Handy–Bessis bounds for the potential x⁴ + 0.1x² on x > 0

A particle is held in x > 0 by a hard wall, where ψ = 0. It has H = ½p² + V, with V = x⁴ + 0.1x² and ħ = m = 1. Bound the lowest level, E₀.

Bounds, including derived ones, are rounded outwards (lower ones down, upper ones up). Widths come from the printed numbers.

The lowest state has no node, so μₜ = ∫xᵗψ dx are the moments of a positive measure. For a test function h, (H − E)h = R with
  R = −0.5h″ + (x⁴ + 0.1x² − E)h.
At E = E₀, ∫Rψ dx = −σh(0), where σ = 0.5|ψ′| at x = 0. Taking h = xᵗ gives
  μₜ₊₄ + 0.1μₜ₊₂ − Eμₜ − 0.5t(t − 1)μₜ₋₂ + σδₜ₀ = 0
With μ₀ = 1, in terms of E, μ₁, μ₂, μ₃ and μ₄,
  σ = E − 0.1μ₂ − μ₄
  μ₅ = Eμ₁ − 0.1μ₃
  μ₆ = 1 + Eμ₂ − 0.1μ₄
  μ₇ = 3μ₁ − 0.1Eμ₁ + 0.01μ₃ + Eμ₃

Their Hankel matrix must be positive, also when weighted by x. For instance,
  μ₃μ₅ − μ₄² = Eμ₁μ₃ − 0.1μ₃² − μ₄² ≥ 0
  μ₄μ₆ − μ₅² = μ₄ − E²μ₁² + 0.2Eμ₁μ₃ + Eμ₂μ₄ − 0.01μ₃² − 0.1μ₄² ≥ 0
Where that fails, some h has R > 0 and is not negative at a wall, which the integral above forbids at E₀. At E = 1.9,
  h = x⁴ − 10x² + 12.8x + 0.02
  h″ = 12x² − 20
  R = x⁸ − 9.9x⁶ + 12.8x⁵ − 2.88x⁴ + 1.28x³ + 13.002x² − 24.32x + 9.962
R is positive for x > 0, with minimum 0.039 at x ≈ 0.758. As h > 0 too, the local energy E + R/h exceeds E, and E₀ > 1.9 (Barta).
At E = 2.7,
  h = x⁶ − 20x⁴ + 43x³ − 10x² − 23.5x + 0.1
  h″ = 30x⁴ − 240x² + 258x − 20
  R = x¹⁰ − 19.9x⁸ + 43x⁷ − 14.7x⁶ − 19.2x⁵ + 38.1x⁴ − 118.45x³ + 147.01x² − 65.55x + 9.73
R is positive for x > 0, with minimum 0.12 at x ≈ 1.20. Here h(0) = 0.1, and h changes sign at x ≈ 0.00425 and 1.76. Kept only where h < 0, so that hR < 0, the test function is a trial state of energy below E, so E₀ < 2.7.
The table has the best bounds found as more moments are used, each with an exactly checked h. Diagonalization guides the search for E. The interval's width is relative to the first excitation energy, E₁ − E₀ ≈ 4.99.

moments up to | matrix size | E₀ | width | seconds
x⁴ | 3 | ≥ −0.1 | — | 0.01
x⁶ | 4 | ≥ −0.1 | — | 0.02
x⁸ | 5 | ≥ 2.05 | — | 0.02
x¹⁰ | 6 | [2.17, 2.63] | 0.092 | 0.03
x¹² | 7 | [2.435, 2.54] | 0.021 | 0.03
x¹⁴ | 8 | [2.452, 2.471] | 0.0038 | 0.04
x¹⁶ | 9 | [2.4633, 2.4669] | 7.2×10⁻⁴ | 0.04
x²⁰ | 11 | [2.464593, 2.46470] | 2.1×10⁻⁵ | 0.07
x²⁴ | 13 | [2.4646348, 2.4646381] | 6.6×10⁻⁷ | 0.09
x²⁸ | 15 | [2.46463646, 2.46463657] | 2.2×10⁻⁸ | 0.1

With moments up to x¹⁰: without the matrix weighted by x, only E₀ ≥ 0.5 is found. Any positive factor may multiply both the measure and the test function, which changes the recursion. With moments up to x¹⁰, and factors scaled to the diagonalized state's size:

factor | E₀ | width
exp(−0.8x) | [2.24, 2.59] | 0.070
exp(−2x) | [2.39, 2.89] | 0.10
exp(−5x) | [2.22, 2.84] | 0.12
exp(−0.4x²) | [2.38, 2.53] | 0.030
exp(−x²) | [2.446, 2.510] | 0.013
exp(−3x²) | [−22.2, 3.3] | 5.1

With the factor exp(−x²),
  R = −0.5h″ + 2xh′ + (x⁴ − 1.9x² + 1 − E)h
  μₜ₊₄ − 1.9μₜ₊₂ + [(2t + 1) − E]μₜ − 0.5t(t − 1)μₜ₋₂ + σδₜ₀ = 0
At E = 2.44,
  h = x⁶ − 3.9x⁵ + 3x⁴ + 0.4x³ − 0.05x² + 8.5x + 0.003
  h′ = 6x⁵ − 19.5x⁴ + 12x³ + 1.2x² − 0.1x + 8.5
  h″ = 30x⁴ − 78x³ + 36x² + 2.4x − 0.1
  R = x¹⁰ − 3.9x⁹ + 1.1x⁸ + 7.81x⁷ + 4.81x⁶ − 25.644x⁵ + 4.778x⁴ + 24.674x³ − 18.1337x² + 3.56x + 0.04568
R is positive for x > 0, with minimum 0.0076 at x ≈ 0.498. Also h > 0, so E₀ > 2.44.
At E = 2.57,
  h = x⁴ − 1.2x³ − 0.1x² − 3.4x + 0.01
  h′ = 4x³ − 3.6x² − 0.2x − 3.4
  h″ = 12x² − 7.2x − 0.2
  R = x⁸ − 1.2x⁷ − 2x⁶ − 1.12x⁵ + 6.63x⁴ + 1.144x³ − 6.262x² + 2.138x + 0.0843
R is positive for x > 0, with minimum 0.018 at x ≈ 0.636. Here h(0) = 0.01, and h changes sign at x ≈ 0.00294 and 2.05, so E₀ < 2.57.

moments up to | E₀ with this factor | width | seconds
x⁴ | ≥ 0.08 | — | 0.02
x⁶ | ≥ 0.9 | — | 0.1
x⁸ | [2.13, 2.54] | 0.082 | 0.02
x¹⁰ | [2.446, 2.510] | 0.013 | 0.03
x¹² | [2.4618, 2.4694] | 0.0015 | 0.03
x¹⁴ | [2.4637, 2.46493] | 2.5×10⁻⁴ | 0.04
x¹⁶ | [2.464613, 2.46477] | 3.1×10⁻⁵ | 0.05
x²⁰ | [2.46463607, 2.4646388] | 5.5×10⁻⁷ | 0.07
x²⁴ | [2.46463651, 2.46463655] | 8.0×10⁻⁹ | 0.1

Let E* be the lowest level for V = x⁴ + 0.05x². With test functions exp(−x²) h,
  R = −0.5h″ + 2xh′ + (x⁴ − 1.95x² + 1 − E)h
  μₜ₊₄ − 1.95μₜ₊₂ + [(2t + 1) − E]μₜ − 0.5t(t − 1)μₜ₋₂ + σδₜ₀ = 0
  σ = −1 + E + 1.95μ₂ − μ₄
  μ₅ = −3μ₁ + Eμ₁ + 1.95μ₃
  μ₆ = 1 − 5μ₂ + Eμ₂ + 1.95μ₄
At E = 2.4,
  h = x⁶ − 4x⁵ + 3x⁴ + 0.7x³ − 0.05x² + 9.6x + 0.01
  h′ = 6x⁵ − 20x⁴ + 12x³ + 2.1x² − 0.1x + 9.6
  h″ = 30x⁴ − 80x³ + 36x² + 4.2x − 0.1
  R = x¹⁰ − 4x⁹ + 1.05x⁸ + 8.5x⁷ + 4.7x⁶ − 26.165x⁵ + 4.9075x⁴ + 24.5x³ − 18.1495x² + 3.66x + 0.036
R is positive for x > 0, with minimum 0.017 at x ≈ 0.515. Also h > 0, so E* > 2.4.
At E = 2.53,
  h = x⁴ − 1.3x³ − 0.1x² − 3x + 0.006
  h′ = 4x³ − 3.9x² − 0.2x − 3
  h″ = 12x² − 7.8x − 0.2
  R = x⁸ − 1.3x⁷ − 2.05x⁶ − 0.465x⁵ + 6.671x⁴ + 0.039x³ − 6.2587x² + 2.49x + 0.09082
R is positive for x > 0, with minimum 0.013 at x ≈ 0.716. Here h(0) = 0.006, and h changes sign at x ≈ 0.00200 and 2.06, so E* < 2.53.
Moments up to x²⁴ put E* in [2.42928139, 2.42928144], and E* − E₀ in [−0.03535516, −0.03535507].